Klein–Gordon levels of a spinless particle in an inverse power, from both sides

In the continuum in three dimensions (ħ = c = 1, unit mass), (E − V)²ψ = (1 − ∇²)ψ with V = −0.7/r^(3/4). Bound the lowest positive E for ℓ = 0, ℓ = 1 and ℓ = 2. Errors are relative to the binding energy 1 − E.

Bounds are rounded outwards (lower ones down, upper ones up). Errors come from the printed numbers.

In each sector, and for any φ(r), completing a square gives 1 − ∇² ≥ M = 1 + φ′ + (2ℓ + 2)φ/r − φ². A solution needs (E − V)² ≥ M somewhere, and V ≤ 0, so E ≥ inf L with L = V + √M. From above, a trial energy E < 1 is at or above the level once ⟨(E − V)²⟩ ≥ 1 + ⟨p²⟩ in some state, so any reduced radial function u gives E ≤ ⟨V⟩ + √(1 + ⟨p²⟩ − ⟨V²⟩ + ⟨V⟩²). From a simple start, and with coefficients from convex optimization, each step adds the term that does best and can be rounded and proved in interval arithmetic, with near ties going to the shorter formula. A few of the others, picked by rank, are compared with it, using unrounded and uncertified optima. The tables give L at a few radii, the lower bound's error, and the time to round and prove it. Errors are measured from the middle of a validated node count's interval.

Take ℓ = 0.
1. With φ = 0.1/r + 0.7, M = 0.09/r² + 1.26/r + 0.51 and L ≥ 0.6619, tightest at r ≈ 2.2.
2. Adding r/(0.05 + r) removes 65% of the error. That gain would be 90% as large with e^(−2r) and 16% with 1/(1 + r). With φ = 0.016/r + 2.3 − 1.6067r/(0.05 + r), M = 0.015744/r² + 4.5264/r − 4.29 − 4.7686856/(0.05 + r) + 7.39082r/(0.05 + r) + 1.6067r/(0.05 + r)² − 2.58148489r²/(0.05 + r)² and L ≥ 0.6649, tightest at r ≈ 0.33 and 1.8.
3. Adding e^(−2r) removes 70% of the error. That gain would be 67% as large with r/(0.04 + r²) and 14% with r/√(0.0025 + r²). With φ = 0.021/r + 1.85 − 1.1489r/(0.05 + r) + 0.0516e^(−2r), φ′ + 2φ/r = 0.021/r² + 3.7/r − 22.978(3 + 40r)/(1 + 20r)² + 0.1032(1/r − 1)e^(−2r) and L ≥ 0.66603, tightest at r ≈ 1.2.
4. Adding e^(−5r) removes 41% of the error. That gain would be 88% as large with r/(0.25 + r²) and 63% with r/(1 + r²). With φ = 0.0215/r + 1.8 − 1.0982r/(0.05 + r) + 0.0525e^(−2r) + 0.018e^(−5r), φ′ + 2φ/r = 0.0215/r² + 3.6/r − 21.964(3 + 40r)/(1 + 20r)² + 0.105(1/r − 1)e^(−2r) + 0.018(2/r − 5)e^(−5r) and L ≥ 0.66623, tightest at r ≈ 0.80 and 2.5.
A node count gives 0.6665183 < E < 0.6665184.
step | L(0.2) | L(0.68) | L(1.5) | L(2.9) | L(5) | error | time
1 | 0.6694 | 0.6644 | 0.6625 | 0.6623 | 0.6656 | 1.4% | 40 ms
2 | 0.6699 | 0.6661 | 0.6651 | 0.6660 | 0.6702 | 0.49% | 0.1 s
3 | 0.66698 | 0.66669 | 0.66605 | 0.66618 | 0.66812 | 0.15% | 0.3 s
4 | 0.66631 | 0.66627 | 0.66638 | 0.66629 | 0.66799 | 0.086% | 0.4 s
u = r e^(−0.76r) has ⟨p²⟩ = 0.5776, ⟨V⟩ ≈ −0.54285 and ⟨V²⟩ = 0.03724√38 √π ≈ 0.40689, so the root is about 1.21054 and E ≤ 0.6677 (0.35%). u = r^0.94 e^(−0.716r) has ⟨p²⟩ ≈ 0.5825636, ⟨V⟩ ≈ −0.5420464 and ⟨V²⟩ ≈ 0.4155208, so the root is about 1.2086592 and E ≤ 0.666613 (0.028%). The Schrödinger level, near 0.7239 with its rest mass, is too high by about 17%.

Take ℓ = 1.
1. With φ = 0.02/r + 0.42, M = 0.0596/r² + 1.6632/r + 0.8236 and L ≥ 0.867, tightest at r ≈ 4.9.
2. Adding r/(5 + r) removes 98% of the error. That gain would be 98% as large with e^(−0.2r). With φ = 0.034/r + 0.3636 + 0.09902r/(5 + r), M = 0.100844/r² + 1.4296752/r + 0.86779504 + 0.48836664/(5 + r) − 0.072007344r/(5 + r) − 0.09902r/(5 + r)² − 0.0098049604r²/(5 + r)² and L ≥ 0.86915, tightest at r ≈ 2.2 and 6.4.
3. Adding r/√(25 + r²) removes 78% of the error. That gain would be 97% as large with e^(−0.05r). With φ = 0.0307/r + 0.365 + 0.114r/(5 + r) − 0.011626r/√(25 + r²), φ′ + 4φ/r = 0.0921/r² + 1.46/r + 0.114(25 + 4r)/(5 + r)² − 0.011626(125 + 4r²)/(25 + r²)^(3/2) and L ≥ 0.869188, tightest at r ≈ 3.4 and 7.7.
A node count gives 0.8691986 < E < 0.8691987.
step | L(1) | L(3.2) | L(5.3) | L(8.3) | L(10) | error | time
1 | 0.8957 | 0.8690 | 0.8671 | 0.8692 | 0.8708 | 1.7% | 40 ms
2 | 0.869931 | 0.869178 | 0.869161 | 0.869188 | 0.869284 | 0.037% | 0.1 s
3 | 0.869245 | 0.869189 | 0.869193 | 0.869190 | 0.869209 | 0.0081% | 0.3 s
u = r² e^(−0.42r) has ⟨p²⟩ = 0.1764, ⟨V⟩ ≈ −0.2120280 and ⟨V²⟩ = 0.00643125√21 √π ≈ 0.0522372, so the root is about 1.0812579 and E ≤ 0.869230 (0.024%). u = r^2.05 e^(−0.433r) has ⟨p²⟩ ≈ 0.1784907, ⟨V⟩ ≈ −0.2130768 and ⟨V²⟩ ≈ 0.0525497, so the root is about 1.0822859 and E ≤ 0.869210 (0.0087%).

Take ℓ = 2.
1. With φ = 0.009/r + 0.32, M = 0.044919/r² + 1.91424/r + 0.8976 and L ≥ 0.9192, tightest at r ≈ 9.2.
2. Adding 1/√r removes 98% of the error. That gain would be 99.7% as large with r/(10 + r). With φ = 0.23/r + 0.3898 − 0.294/√r, M = 1.0971/r² − 1.48176/r^(3/2) + 2.073056/r + 0.2292024/√r + 0.84805596 and L ≥ 0.920481, tightest at r ≈ 5.1 and 12.
3. Adding r/(20 + r) removes 93% of the error. That gain would be 95% as large with e^(−0.05r). With φ = 0.117/r + 0.3522 − 0.175834/√r + 0.03432r/(20 + r), φ′ + 6φ/r = 0.585/r² + 2.1132/r − 0.967087/r^(3/2) + 0.06864(70 + 3r)/(20 + r)² and L ≥ 0.9205004, tightest at r ≈ 3.9, 9.8 and 19.
A node count gives 0.92050193 < E < 0.92050194.
step | L(4) | L(6.7) | L(10) | L(15) | L(20) | error | time
1 | 0.9268 | 0.9202 | 0.9193 | 0.9208 | 0.9227 | 1.6% | 40 ms
2 | 0.920532 | 0.920494 | 0.920487 | 0.920489 | 0.920537 | 0.026% | 0.1 s
3 | 0.9205006 | 0.9205020 | 0.9205005 | 0.9205008 | 0.9205007 | 0.0019% | 0.3 s
u = r³ e^(−0.32r) has ⟨p²⟩ = 64/625 = 0.1024, ⟨V⟩ ≈ −0.1286014 and ⟨V²⟩ = 0.01029√π ≈ 0.0182386, so the root is about 1.0491424 and E ≤ 0.920541 (0.049%). u = r^3.18 e^(−0.339r) has ⟨p²⟩ ≈ 0.10234798, ⟨V⟩ ≈ −0.12866105 and ⟨V²⟩ ≈ 0.01815045, so the root is about 1.04916691 and E ≤ 0.9205059 (0.0050%).

Without the node counts, the best bounds above put the steps from one of these levels to the next between 0.20257 and 0.20298, and between 0.051290 and 0.051318.